The ground-state spin of Mn₁₅ as a triangulated polyhedron with 15 vertices

All 15 sites are Mn²⁺ (s = 5/2). H = Σ J Sᵢ·Sⱼ over 39 bonds (model values, cm⁻¹):
J = 6 on 3–9, 4–7, 4–10, 8–12, 9–13, 11–12
J = 4 on the path 7–8–…–11, 1–2, 1–9, 2–4, 3–4, 3–7, 3–8, 4–5, 4–11, 5–6, 6–12, 7–12, 9–14, 10–13, 11–13, 12–13, 12–15, 14–15
J = 3 on 1–3, 1–10, 2–3, 2–10, 5–7, 5–11, 6–7, 6–11, 8–14, 8–15, 13–14, 13–15
Without diagonalizing, which total spin from 1/2 to 75/2 has the least energy E(S)? M is the total Sᶻ.

Bounds are rounded outwards (lower ones down, upper ones up). Differences and the percentage come from the printed bounds.

Lieb–Mattis fails on the loop 1–2–3–1, with its 3 antiferromagnetic bonds. A best collinear state turns 2, 5, 7, 9, 10, 12, 14 down and frustrates 13 bonds, for an energy −975 + 2×287.5 = −400 and |M| = 5/2.

S(A) sums the spins on the sites A, and a ⊗ b → c gives the sizes of two spins and of their sum. In a coupled state Sᵢ acts as gᵢS(A) (projection theorem), with g = 1 at first. Joining A to B adds the energy K times the product S(A)·S(B), where K = Σ J gᵢgⱼ over the bonds between them:
  Align S(1,4,6,8,13) to 25/2: g = 1/5.
  Align S(2,7,9,11,15) to 25/2: g = 1/5.
  Align S(3,5,10,12,14) to 25/2: g = 1/5.
  S(1,4,6,8,13) with S(2,7,9,11,15), 25/2 ⊗ 25/2 → 12: product (156 − 168.75 − 168.75)/2 = −90.75, K = 7×4×(1/5)×(1/5) + 2×6×(1/5)×(1/5) + 4×3×(1/5)×(1/5) = 2.08, energy −188.76; g scales by 1/2 and 1/2.
  S(1,2,4,6,7,8,9,11,13,15) with S(3,5,10,12,14), 12 ⊗ 25/2 → 1/2: product (0.75 − 156 − 168.75)/2 = −162, K = 8×3×(1/10)×(1/5) + 14×4×(1/10)×(1/5) + 4×6×(1/10)×(1/5) = 2.08, energy −336.96.
So min E ≤ −188.76 − 336.96 = −525.72, with S = 1/2. A matrix-product state certifies E(1/2) ≤ −562.56. Any sector with a lower bound above that is out.

Split H − 26M into solvable pieces, whose minima add up to a lower bound. M′ is a piece's own M:
  2 S₁·S₂ − 7M′ is least at 5/2 ⊗ 5/2 → 3: 2×(−2.75) − 7×3 = −26.5; likewise S₅·S₆ and S₁₄·S₁₅
  2 S₄·S(7,10) is least at 5/2 ⊗ 5 → 5/2: 2×(−15) = −30; likewise S₉·S(3,13) and S₁₂·S(8,11)
  0.5 S(1,2,3)² − 4.5M′ is least at spin 7/2: 0.5×15.75 − 4.5×(7/2) = −7.875; likewise S(1,2,10)², S(5,6,7)², S(5,6,11)², S(8,14,15)² and S(13,14,15)²
  S(1,3,9)² − 5M′ is least at spin 3/2: 3.75 − 5×(3/2) = −3.75; likewise S(2,4,10)², S(4,5,7)², S(6,11,12)², S(8,12,15)² and S(9,13,14)²
  S(1,9,10)² − 5M′ is least at spin 3/2: 3.75 − 5×(3/2) = −3.75; likewise S(2,3,4)², S(4,5,11)², S(6,7,12)², S(8,9,14)² and S(12,13,15)²
  S(3,4,7)² − 3M′ is least at spin 1/2: 0.75 − 3×(1/2) = −0.75; likewise S(3,8,9)², S(4,10,11)², S(7,8,12)², S(9,10,13)² and S(11,12,13)²
  S(3,7,8)² − 5.5M′ is least at spin 5/2: 8.75 − 5.5×(5/2) = −5; likewise S(10,11,13)²
Bonds in several pieces get their full J: 2 + 2×1 = 4 on 1–2; 2 + 1 = 3 on 1–3, 1–10; 2×2 = 4 on 1–9, 3–4, 3–7; 3×2 = 6 on 3–9 (and bonds equivalent by symmetry). The pieces' fields total 7 + 2×5 + 2×4.5 = 26 on 1, 2, 5, 6, 14, 15; 5.5 + 2×5 + 4.5 + 2×3 = 26 on 3, 7, 8, 10, 11, 13; 4×5 + 2×3 = 26 on 4, 9, 12. Subtract the squares' s(s+1) terms, 603.75. The sum is −3×26.5 − 3×30 − 6×7.875 − 6×3.75 − 6×3.75 − 6×0.75 − 2×5 − 603.75 = −880, so at M = S, E(S) ≥ −880 + 26S. That reaches −562.56 at S ≈ 12.21, and excludes S ≥ 25/2.

A moment bound minimizes ⟨H⟩ requiring only ⟨O†O⟩ ≥ 0 for spin polynomials O of a given degree, and that S² acts as S(S+1) in the moments used. Optimality adds two facts about a sector's lowest state: ⟨[H, Sᵢ·Sⱼ×Sₖ]⟩ = 0, and ⟨[O, [H, O]]⟩ ≥ 0 for O = Σ c Sᵢ·Sⱼ. Certified bounds on E(S) (costs are for S = 1/2), with a dash where one wasn't run:
S | multiplets | degree 1 (21 moments, <0.1 s) ≥ | degree 2 (987, 2 s) ≥ | + optimality (987, 4 s) ≥ | trial ≤
1/2 | 6.1×10⁸ | −701.12 | −569.15 | −568.31 | −562.56
3/2 | 1.2×10⁹ | −698.69 | −566.78 | −565.96 | −559.61
5/2 | 1.7×10⁹ | −694.65 | −562.77 | −561.94 | –
7/2 | 2.1×10⁹ | −688.98 | −557.11 | – | –
9/2 | 2.3×10⁹ | −681.68 | −549.80 | – | –
11/2 | 2.5×10⁹ | −672.75 | −540.84 | – | –
13/2 | 2.5×10⁹ | −662.19 | −530.21 | – | –
15/2 | 2.5×10⁹ | −649.98 | −517.91 | – | –
17/2 | 2.3×10⁹ | −636.11 | −503.94 | – | –
19/2 | 2.1×10⁹ | −620.59 | −488.29 | – | –
21/2 | 1.8×10⁹ | −603.39 | −470.94 | – | –
23/2 | 1.5×10⁹ | −584.51 | −451.89 | – | –
The spins not listed are already excluded.

Degree 1 removes none; degree 2 removes S = 7/2 to 23/2; optimality removes S = 5/2. E(1/2) is enclosed to 5.75 cm⁻¹ (1.0% of 562.56). The bounds don't decide between S = 1/2 and 3/2. The trial energy for S = 3/2 is 2.95 cm⁻¹ above that for 1/2, and E(3/2) is enclosed to 6.35. The collinear 5/2 is ruled out.

Uncertified, symmetrized ⟨Sᵢ·Sⱼ⟩ at S = 1/2 in the last relaxation (trial state in brackets), for one bond of each symmetry class: −6.15 (−6.11) on 1–2, −0.49 (−0.37) on 1–3, −4.42 (−4.44) on 1–9, −3.82 (−3.83) on 1–10, −1.81 (−1.70) on 3–4, −3.45 (−3.41) on 3–7, −5.13 (−5.12) on 3–9.